Levels of a power-law potential in two dimensions, bounded by its classical partition function

In the continuum in two dimensions, H = −∇² + V(r) (ħ = 1, mass ½), with V(r) = r^(7/2). Bound the lowest level E for |m| = 0, 1, 2, 3, 4, 5 and 7, from integrals of the Boltzmann factor e^(−tV). Errors, in brackets, are relative to the kinetic energy.

Bounds are rounded outwards (lower ones down, upper ones up). Errors come from the printed numbers, unless stated otherwise.

Dividing out r^|m| makes each of these levels a ground state in D = 2 + 2|m| dimensions. There the classical partition function is Z = cJ/t^(D/2), with J = ∫r^(D−1) e^(−tV) dr and c = 2^(1−D)/Γ(D/2). Golden–Thompson gives e^(−tE) ≤ Z for every t (Symanzik's bound). One can instead bound the kinetic energy by the density's entropy (log-Sobolev), and then use Gibbs' variational principle. That raises the bound to E ≥ (D ln(e/2) − ln Z)/t, which is exact for an oscillator. For comparison, Hardy's inequality gives E ≥ min[V + 0.25(D − 2)²/r²]. From above, ψ = e^(−tV/2) has the energy ⟨V⟩ + 0.25t²⟨V′²⟩, where V′ = 3.5r^(5/2). Integrals are enclosed in interval arithmetic, and errors are measured from the middle of a validated node count's interval.

For m = 0, D = 2, c = 1/2, J = 2Γ(4/7)/(7t^(4/7)) and 2.2688 < E < 2.2689, with a kinetic energy near 1.44.
- Symanzik, at t = 1: J ≈ 0.4453 and ln Z ≈ −1.502, so E ≥ 1.50 (53%).
- Log-Sobolev, at t = 0.71: J ≈ 0.541572, so tE is at least about 0.61371 + 0.96394, and E ≥ 2.222 (3.3%). Numerically, Gibbs' step causes 72% of the unrounded error.
- The trial state, at t = 0.65: ⟨V⟩ ≈ 0.879 and ⟨V′²⟩ ≈ 14.544, so E ≤ 2.42 (10%).

The log-Sobolev bound in the other sectors:
|m| | c | t | J | ln Z | lower
1 | 1/8 | 0.62 | 0.46154 | −1.8966 | 5.038 (2.2%)
2 | 1/64 | 0.57 | 0.68258 | −2.8544 | 8.237 (1.7%)
3 | 1/768 | 0.54 | 1.3517 | −3.8777 | 11.726 (1.3%)
4 | 1/12288 | 0.51 | 3.444 | −4.813 | 15.45 (1.1%)
5 | 1/245760 | 0.49 | 10.14 | −5.816 | 19.38 (0.97%)
7 | 1/165150720 | 0.45 | 141.3 | −7.583 | 27.76 (0.74%)

The other two lower bounds, the trial state's upper bound, and the true level with its uncertified kinetic energy:
|m| | Hardy | Symanzik | trial state | E between | ⟨T⟩
1 | 1.92 (98%) | 3.40 (53%) | 5.33 (6.8%) | 5.1096 and 5.1097 | 3.25
2 | 4.65 (69%) | 5.57 (52%) | 8.59 (5.0%) | 8.3246 and 8.3247 | 5.30
3 | 7.79 (54%) | 7.93 (52%) | 12.13 (4.0%) | 11.8260 and 11.8261 | 7.53
4 | 11.24 (44%) | 10.45 (52%) | 15.89 (3.3%) | 15.562 and 15.563 | 9.90
5 | 14.9 (37%) | 13.1 (52%) | 19.85 (2.8%) | 19.500 and 19.501 | 12.4
7 | 22.9 (28%) | 18.7 (52%) | 28.28 (2.2%) | 27.891 and 27.892 | 17.7

Hardy beats Symanzik for |m| = 4, 5 and 7, but never beats log-Sobolev here.